The equation of state of the Hubbard model on the cross-linked ladder

Spin-½ electrons move on an infinite one-dimensional lattice with sites A and B in each cell. Each cell's bonds, with the far end's cell offset in brackets, are of three types:
  α (legs): A–A(1), B–B(1), with t = 1
  β (rungs): A–B, with t = 1
  γ (diagonals): A–B(1), B–A(1), with t = 0.5
Each site has five bonds.

  H = −Σ_bonds t T_ij + Σ_sites U d_i,

with T_ij = Σ_σ (c†_iσ c_jσ + h.c.), n_i = n_i↑ + n_i↓ and d_i = n_i↑ n_i↓. Here U = 4. Let e(n) be the ground-state energy per site at n electrons per site. What do bounds on it prove about the chemical potential, the charge gap at n = 3/2 and phase separation?

Bounds are rounded outwards (lower ones down, upper ones up), and the lines' intercepts down; a tiny safety margin can shift even round values. Percentages come from the printed numbers.

Lower bounds come from Anderson's argument. In a symmetry-averaged state equivalent terms have equal means, so one cell of H − μ Σ n_i has the same mean as any cluster operator h with the same total coefficient for each type of term. That mean is at least the lowest level of h over all particle numbers. All sites are equivalent. The coefficients are optimized on the sites A0 B0 A1 B1, and then on A0 B0 A1 B1 A2 B2 A3 B3, there with T_ij and S_i·S_j allowed on further pairs (S_i the spin at i), in 4 s a point. Sites are named by position, so B1 is site B of cell 1. Upper bounds are from matrix-product states of bond dimension up to 56. The gap between the two is given relative to the energy that the upper bound gains over uncorrelated sites, filled at random so as to minimize just the on-site terms.

At n = 3/2, with sites numbered from 1 as listed, the coefficients on four sites, at μ = 4.55, round to
  h = −2(T_13 + T_24)/2 − (T_12 + T_34)/2 − (T_14 + T_23)/2 + 8(d_1 + d_2 + d_3 + d_4)/4 − 9.1(n_1 + n_2 + n_3 + n_4)/4.
With 0, 1, 2, … electrons the lowest levels are about 0.00, −4.28, −8.17, −10.02, −11.624, −11.649, −11.650, −10.93, −10.20. The proved minimum gives e ≥ [−11.6501 + 4.55 × 3]/2 ≥ 0.999.

The table's other lower bounds, including all those on 8 sites, come from separate certificates that are not shown. Unless stated otherwise, what follows uses the better lower bound in each row. Each certificate holds at every density, as a line of slope μ below e(n).
n | lower bound, 4 sites | lower bound, 8 sites | upper bound | uncorrelated sites | gap | the better bound's line
1/4 | −1.001 | −0.957 | −0.881 | 0 | 8.6% | −0.317 − 2.561n
1/2 | −1.811 | −1.381 | −1.275 | 0 | 8.3% | −1.38 − 0.002n
3/4 | −1.600 | −1.184 | −1.093 | 0 | 8.3% | −2.039 + 1.139n
1 | −1.263 | −0.783 | −0.709 | 0 | 10% | −3.225 + 2.442n
7/6 | −0.512 | −0.280 | −0.186 | 0.667 | 11% | −4.199 + 3.359n
5/4 | −0.137 | 0.009 | 0.118 | 1.000 | 12% | −4.601 + 3.688n
3/2 | 0.999 | 1.136 | 1.221 | 2.000 | 11% | −6.514 + 5.1n
5/3 | 1.999 | 2.039 | 2.076 | 2.667 | 6.3% | −7.111 + 5.49n
7/4 | 2.499 | 2.499 | 2.535 | 3.000 | 7.7% | −8.001 + 6n
Exactly, e(0) = 0 and e(2) = 4.

Since e is convex, its slopes on either side of n lie between those of any chords to a lower and a higher density. The best chords give:
  n = 1/4: μ ≥ (−0.957 − 0)/0.25 ≥ −3.83 and μ ≤ (−1.275 + 0.957)/0.25 ≤ −1.27
  n = 1/2: μ ≥ (−1.381 + 0.881)/0.25 ≥ −2.00 and μ ≤ (−1.093 + 1.381)/0.25 ≤ 1.16
  n = 3/4: μ ≥ (−1.184 + 1.275)/0.25 ≥ 0.36 and μ ≤ (−0.709 + 1.184)/0.25 ≤ 1.90
  n = 1: μ ≥ (−0.783 + 1.093)/0.25 ≥ 1.24 and μ ≤ (−0.186 + 0.783)/(1/6) ≤ 3.59
  n = 7/6: μ ≥ (−0.280 + 0.709)/(1/6) ≥ 2.57 and μ ≤ (1.221 + 0.280)/(1/3) ≤ 4.51
  n = 5/4: μ ≥ (0.009 + 0.709)/0.25 ≥ 2.87 and μ ≤ (1.221 − 0.009)/0.25 ≤ 4.85
  n = 3/2: μ ≥ (1.136 − 0.118)/0.25 ≥ 4.07 and μ ≤ (2.535 − 1.136)/0.25 ≤ 5.60
  n = 5/3: μ ≥ (2.039 − 1.221)/(1/6) ≥ 4.90 and μ ≤ (4 − 2.039)/(1/3) ≤ 5.89
  n = 7/4: μ ≥ (2.499 − 1.221)/0.25 ≥ 5.11 and μ ≤ (4 − 2.499)/0.25 ≤ 6.01
The charge gap at n = 3/2, the jump of the slope, is at most 5.60 − 4.07 = 1.53. Chords cannot show that it is positive.

If two densities coexist, e is linear between them. That rules out these pairs, and any that enclose them:
  0 and 1/2: mixed with weights 1/2 and 1/2, they have energy at least −0.691, but e(1/4) ≤ −0.881;
  1/4 and 3/4: mixed with weights 1/2 and 1/2, they have energy at least −1.071, but e(1/2) ≤ −1.275;
  1/2 and 1: mixed with weights 1/2 and 1/2, they have energy at least −1.082, but e(3/4) ≤ −1.093;
  3/4 and 7/6: mixed with weights 2/5 and 3/5, they have energy at least −0.642, but e(1) ≤ −0.709;
  1 and 3/2: mixed with weights 1/2 and 1/2, they have energy at least 0.176, but e(5/4) ≤ 0.118;
  5/4 and 5/3: mixed with weights 2/5 and 3/5, they have energy at least 1.227, but e(3/2) ≤ 1.221;
  3/2 and 2: mixed with weights 1/2 and 1/2, they have energy at least 2.568, but e(7/4) ≤ 2.535.

At a given μ the density minimizes e − μn. A line a + sn and a trial value Φ of e − μn then require a + (s − μ)n ≤ Φ.
  At μ = −1 the state with n = 1/2 reaches −0.775, so n ≥ (−0.775 + 0.317)/(−2.561 + 1) ≥ 0.29 and n ≤ (−0.775 + 2.039)/(1.139 + 1) ≤ 0.60.
  At μ = 1 the state with n = 3/4 reaches −1.843, so n ≥ (−1.843 + 1.380)/(−0.002 − 1) ≥ 0.46 and n ≤ (−1.843 + 3.225)/(2.442 − 1) ≤ 0.96.
  At μ = 2.5 the state with n = 1 reaches −3.209, so n ≥ (−3.209 + 2.039)/(1.139 − 2.5) ≥ 0.85 and n ≤ (−3.209 + 4.199)/(3.359 − 2.5) ≤ 1.16.
  At μ = 4.5 the state with n = 3/2 reaches −5.529, so n ≥ (−5.529 + 4.199)/(3.359 − 4.5) ≥ 1.16 and n ≤ (−5.529 + 7.111)/(5.49 − 4.5) ≤ 1.60.